Handy–Bessis bounds for a planar rotor in the potential 6 cos φ + cos 4φ

A planar rotor has H = n² + V in units of its rotational constant, with V = 6 cos φ + cos 4φ and n = −i d/dφ on functions of period 2π. V has local minima of −5.70 at φ ≈ ±2.58; a local maximum of −5.00 at φ = π; a local maximum of 7.00 at φ = 0. Bound the lowest level, E₀.

Bounds, including derived ones, are rounded outwards (lower ones down, upper ones up). Widths come from the printed numbers.

The lowest state has no node, so cₜ = ∫ψ cos tφ dφ are the moments of a positive measure. For a test function h, (H − E)h = R with
  R = −h″ + (6 cos φ + cos 4φ − E)h.
At E = E₀, ∫Rψ dφ = 0. Taking h = cos tφ gives
  0.5cₜ₊₄ + 3cₜ₊₁ + [t² − E]cₜ + 3cₜ₋₁ + 0.5cₜ₋₄ = 0
With c₀ = 1, in terms of E, c₁, c₂ and c₃,
  c₄ = E − 6c₁
  c₅ = −6 − 2c₁ + 2Ec₁ − 6c₂ − c₃
  c₆ = −6c₁ − 9c₂ + 2Ec₂ − 6c₃
  c₇ = −6E + 35c₁ − 6c₂ − 18c₃ + 2Ec₃
  c₈ = 35 − 32E + 2E² + 204c₁ − 24Ec₁ + 36c₂

Their Toeplitz matrix must be positive. Where that fails, some h has R > 0, which the integral above forbids at E₀. At E = −5.2,
  h = 10 − 10 cos φ + cos 2φ
  h″ = 10 cos φ − 4 cos 2φ
  R = 22 + cos φ − 20.3 cos 2φ − 2 cos 3φ + 10 cos 4φ − 5 cos 5φ + 0.5 cos 6φ
R is positive, with minimum 0.57 at φ ≈ ±2.55. As h > 0 too, the local energy E + R/h exceeds E, and E₀ > −5.2 (Barta).
At E = −4.3,
  h = 107 − 147 cos φ + 53 cos 2φ − 5 cos 3φ − 5 cos 4φ + 3 cos 5φ − cos 6φ
  h″ = 147 cos φ − 212 cos 2φ + 45 cos 3φ + 80 cos 4φ − 75 cos 5φ + 36 cos 6φ
  R = 16.6 + 20.9 cos φ + 9.9 cos 2φ + 4 cos 3φ − 0.5 cos 4φ − 3.6 cos 5φ − 4.8 cos 6φ − 5.5 cos 7φ − 2.5 cos 8φ + 1.5 cos 9φ − 0.5 cos 10φ
R is positive, with minimum 0.49 at φ ≈ ±2.51. Also h > 0, so E₀ > −4.3.
At E = −3.3,
  h = −0.6 + 3 cos φ − cos 2φ
  h″ = −3 cos φ + 4 cos 2φ
  R = 7.02 + 6.3 cos φ + 1.2 cos 2φ − 1.5 cos 3φ − 0.6 cos 4φ + 1.5 cos 5φ − 0.5 cos 6φ
R is positive, with minimum 0.58 at φ ≈ ±2.01. Here h changes sign at φ ≈ ±1.69. Kept only where h < 0, so that hR < 0, the test function is a trial state of energy below E, so E₀ < −3.3.
At E = −4.265,
  h = −99.6 + 151 cos φ − 50 cos 2φ + 6 cos 3φ + 5 cos 4φ − 3 cos 5φ + cos 6φ
  h″ = −151 cos φ + 200 cos 2φ − 54 cos 3φ − 80 cos 4φ + 75 cos 5φ − 36 cos 6φ
  R = 30.706 + 48.915 cos φ + 33.25 cos 2φ + 20.09 cos 3φ + 10.725 cos 4φ + 5.705 cos 5φ + 6.265 cos 6φ + 6 cos 7φ + 2.5 cos 8φ − 1.5 cos 9φ + 0.5 cos 10φ
R is positive, with minimum 0.16 at φ ≈ ±2.80. Here h changes sign at φ ≈ ±0.788, so E₀ < −4.265.
The table has the best bounds found as more moments are used, each with an exactly checked h. Diagonalization guides the search for E. The interval's width is relative to the first excitation energy, E₁ − E₀ ≈ 2.81.

moments up to | largest parity block | E₀ | width | seconds
harmonic 4 | 3 | [−5.8, 7.1] | 4.6 | 0.03
harmonic 6 | 4 | [−5.0, −3.6] | 0.50 | 0.04
harmonic 8 | 5 | [−4.55, −3.96] | 0.21 | 0.04
harmonic 10 | 6 | [−4.294, −4.269] | 0.0089 | 0.05
harmonic 12 | 7 | [−4.2861, −4.2771] | 0.0032 | 0.06
harmonic 14 | 8 | [−4.28172, −4.28157] | 5.3×10⁻⁵ | 0.07
harmonic 16 | 9 | [−4.281668, −4.281618] | 1.8×10⁻⁵ | 0.08
harmonic 20 | 11 | [−4.28164307, −4.28164292] | 5.3×10⁻⁸ | 0.1

E₀ is concave in the coefficient of cos 4φ in V, with slope ⟨cos 4φ⟩. The same method gives E₀ ≥ −4.2833593 at 0.9 and E₀ ≥ −4.2806903 at 1.1. The chords to E₀ ≤ −4.28164292 at 1 put ⟨cos 4φ⟩ in [0.0095, 0.0172], and diagonalization gives 0.0133.

Let E* be the lowest level for V = 3 cos φ + cos 4φ. With test functions h,
  R = −h″ + (3 cos φ + cos 4φ − E)h
  0.5cₜ₊₄ + 1.5cₜ₊₁ + [t² − E]cₜ + 1.5cₜ₋₁ + 0.5cₜ₋₄ = 0
  c₄ = E − 3c₁
  c₅ = −3 − 2c₁ + 2Ec₁ − 3c₂ − c₃
  c₆ = −3c₁ − 9c₂ + 2Ec₂ − 3c₃
At E = −1.88,
  h = 357 − 406 cos φ + 98 cos 2φ + 10 cos 3φ − 20 cos 4φ + 10 cos 5φ − cos 6φ
  h″ = 406 cos φ − 392 cos 2φ − 90 cos 3φ + 320 cos 4φ − 250 cos 5φ + 36 cos 6φ
  R = 52.16 + 58.72 cos φ + 30.74 cos 2φ + 22.8 cos 3φ + 29.4 cos 4φ + 34.3 cos 5φ + 26.12 cos 6φ + 3.5 cos 7φ − 10 cos 8φ + 5 cos 9φ − 0.5 cos 10φ
R is positive, with minimum 1.8 at φ ≈ ±2.44. Also h > 0, so E* > −1.88.
At E = −1.81,
  h = −330 + 430 cos φ − 96 cos 2φ − 8 cos 3φ + 20 cos 4φ − 10 cos 5φ + cos 6φ
  h″ = −430 cos φ + 384 cos 2φ + 72 cos 3φ − 320 cos 4φ + 250 cos 5φ − 36 cos 6φ
  R = 57.7 + 65.3 cos φ + 27.74 cos 2φ + 14.52 cos 3φ − 0.8 cos 4φ − 21.6 cos 5φ − 25.19 cos 6φ − 2.5 cos 7φ + 10 cos 8φ − 5 cos 9φ + 0.5 cos 10φ
R is positive, with minimum 2.1 at φ ≈ ±2.81. Here h changes sign at φ ≈ ±0.380, so E* < −1.81.
Moments up to harmonic 20 put E* in [−1.84646052, −1.84646032], and E* − E₀ in [2.43518240, 2.43518275].